Order of two Bloch levels at Γ in a tetragonal lattice with space group P4̄n2

A particle in the infinite continuum has H = −∇² + V, with

V = −0.4 C₁ − 0.3 C₂ + 0.6 C₃ + 0.5 C₄
C₁ = cos x cos z + cos y cos z
C₂ = cos x sin z − cos y sin z
C₃ = sin x sin y sin z
C₄ = cos x cos y cos 2z

The coordinates are the phases bᵢ·r of the cell's reciprocal basis, so ∇² = ∂x² + ∂y² + 0.25∂z², with energies in units of ħ²b₁²/2m. Reciprocal vectors G = (h, j, l) have integer entries, and |G|² = h² + j² + 0.25l².

At Bloch vector k = (0, 0, 0), sector A is odd under (x, y, z) → (−x + π, y + π, z + π) and (−y + π, −x + π, −z + π). Sector B is odd under (−x + π, y + π, z + π) and (−y, x, −z). Bound their lowest levels, E_A and E_B, and Δ = E_B − E_A.

Bounds are rounded outwards (lower ones down, upper ones up), and each term in a sum's upper bound is rounded up. Percentages, and bounds on Δ for this V, come from the printed numbers.

Term by term V ≥ −(0.4×2 + 0.3×2 + 0.6×1 + 0.5×1) = −2.5, and subdividing the cell proves V ≥ v = −0.717.

Sector A has symmetrized waves of kinetic energy 0.25, 1, 2, …, of which seven are needed.

function | kinetic energy t | mean square
f₁ = cos z | 0.25 | 1/2
f₂ = cos x + cos y | 1 | 1
f₃ = cos x cos 2z + cos y cos 2z | 2 | 1/2
f₄ = cos x sin 2z − cos y sin 2z | 2 | 1/2
f₅ = cos x cos y cos z | 2.25 | 1/8
f₆ = sin x sin y sin 2z | 3 | 1/8
f₇ = cos x cos y cos 3z | 4.25 | 1/8

C₁f₁ = (1/2) f₂ + (1/2) f₃
C₂f₁ = (1/2) f₄
C₃f₁ = (1/2) f₆
C₄f₁ = (1/2) f₅ + (1/2) f₇
Vf₁ = −0.2 f₂ − 0.2 f₃ − 0.15 f₄ + 0.25 f₅ + 0.3 f₆ + 0.25 f₇

So f₁ has energy θ = 0.25, and squared couplings (after normalization) w₂ = 0.2²×2 = 0.08, w₃ = 0.2² = 0.04, w₄ = 0.15² = 0.0225, w₅ = 0.25²/4 = 0.015625, w₆ = 0.3²/4 = 0.0225 and w₇ = 0.25²/4 = 0.015625. Orthogonal to f₁, H ≥ t + v ≥ 1 − 0.717 = 0.283. By the Schur complement, any E below 0.283 with Σ w/(t + v − E) ≤ θ − E is a lower bound. At E = −0.06 the sum is 0.08/0.343 + 0.0625/1.343 + 0.015625/1.593 + 0.0225/2.343 + 0.015625/3.593 ≤ 0.234 + 0.047 + 0.010 + 0.010 + 0.005 = 0.306, and θ − E = 0.31, so E_A ≥ −0.06. Temple's inequality, with variance Σw = 0.19625 and the second level at least 0.283, gives 0.25 − 0.19625/0.033 ≥ −5.70. V averages 0 in f₂, so f₁ + u f₂ has energy (0.25 − 0.8 u + 2 u²)/(1 + 2 u²), and u = 0.24 gives E_A ≤ 0.16.

Sector B starts at t = 0.25, 1, 2, …, of which eight are needed.

function | t | mean square
g₁ = sin z | 0.25 | 1/2
g₂ = cos x − cos y | 1 | 1
g₃ = sin x sin y | 2 | 1/4
g₄ = cos x cos 2z − cos y cos 2z | 2 | 1/2
g₅ = cos x sin 2z + cos y sin 2z | 2 | 1/2
g₆ = cos x cos y sin z | 2.25 | 1/8
g₇ = sin x sin y cos 2z | 3 | 1/8
g₈ = cos x cos y sin 3z | 4.25 | 1/8

C₁g₁ = (1/2) g₅
C₂g₁ = (1/2) g₂ − (1/2) g₄
C₃g₁ = (1/2) g₃ − (1/2) g₇
C₄g₁ = −(1/2) g₆ + (1/2) g₈
Vg₁ = −0.15 g₂ + 0.3 g₃ + 0.15 g₄ − 0.2 g₅ − 0.25 g₆ − 0.3 g₇ + 0.25 g₈

Here θ = 0.25, and w₂ = 0.15²×2 = 0.045, w₃ = 0.3²/2 = 0.045, w₄ = 0.15² = 0.0225, w₅ = 0.2² = 0.04, w₆ = 0.25²/4 = 0.015625, w₇ = 0.3²/4 = 0.0225 and w₈ = 0.25²/4 = 0.015625. E must stay below 1 − 0.717 = 0.283. At E = −0.02 the sum is 0.045/0.303 + 0.1075/1.303 + 0.015625/1.553 + 0.0225/2.303 + 0.015625/3.553 ≤ 0.149 + 0.083 + 0.011 + 0.010 + 0.005 = 0.258, and θ − E = 0.27, so E_B ≥ −0.02. Temple's inequality, with variance Σw = 0.20625, gives 0.25 − 0.20625/0.033 ≥ −6.00. V averages 0 in g₂, so g₁ + u g₂ has energy (0.25 − 0.6 u + 2 u²)/(1 + 2 u²), and u = 0.19 gives E_B ≤ 0.20.

So far −0.18 ≤ Δ ≤ 0.26, which leaves the order open. Now let P project on a sector's n functions of least kinetic energy, listed above or not. Ritz's upper bound ignores the rest. Schur's lower bound keeps the couplings to them, but lowers V to −0.717 among them. Aronszajn's lowers W = V + 0.717 ≥ 0 to WP(PWP)⁻¹PW, and also bounds the second level, which Temple's inequality needs.

sector | n | Ritz (upper) | Schur | Aronszajn | Temple | (upper − best lower)/splitting | time
A | 1 | 0.25 | −0.06 | 0.00 | −0.45 | 3168% | 4 ms
A | 4 | 0.135 | 0.119 | 0.120 | 0.087 | 190% | 4 ms
A | 10 | 0.12386 | 0.12283 | 0.12287 | 0.11793 | 13% | 4 ms
A | 23 | 0.123003 | 0.122972 | 0.122972 | 0.122692 | 0.39% | 5 ms
A | 51 | 0.12297508 | 0.12297475 | 0.12297475 | 0.12296993 | 0.0042% | 9 ms
A | 116 | 0.12297478 | 0.12297477 | 0.12297476 | 0.12297476 | 0.00013% | 24 ms
B | 1 | 0.25 | −0.02 | 0.04 | −0.89 | 2661% | 4 ms
B | 5 | 0.146 | 0.126 | 0.127 | 0.089 | 241% | 3 ms
B | 11 | 0.1323 | 0.1306 | 0.1307 | 0.1231 | 20% | 3 ms
B | 25 | 0.130957 | 0.130857 | 0.130859 | 0.130010 | 1.2% | 4 ms
B | 61 | 0.13086610 | 0.13086577 | 0.13086577 | 0.13086030 | 0.0042% | 8 ms
B | 137 | 0.13086579 | 0.13086578 | 0.13086578 | 0.13086578 | 0.00013% | 26 ms

Hence 0.00789100 ≤ Δ ≤ 0.00789102, and A is lower. Among all the levels at this k (uncertified), E_A is band 2 and E_B is band 3.

First-order perturbation theory gives Δ = 0, missing the splitting. Second order gives 0.25 − 0.08/0.75 − 0.0625/1.75 − 0.015625/2 − 0.0225/2.75 − 0.015625/4 ≈ 0.0877 for A, which is provably too low, by about 447% of |Δ|. For B it gives 0.25 − 0.045/0.75 − 0.1075/1.75 − 0.015625/2 − 0.0225/2.75 − 0.015625/4 ≈ 0.1087, which is provably too low, by about 281% of |Δ|.

By Hellmann–Feynman, ⟨C⟩ is a level's slope in that term's amplitude. Every term has mean 0 in f₁ and g₁. The means in the converged states are uncertified, and the last column is proved.

term | mean in state A | in state B | Δ without the term
C₁ | 0.45 | 0.11 | [−0.0649, −0.0648]
C₂ | 0.07 | 0.33 | [0.0475, 0.0476]
C₃ | −0.02 | −0.10 | [0.0308, 0.0309]
C₄ | −0.01 | −0.02 | [0.0180, 0.0181]

Removing C₁ reverses the order.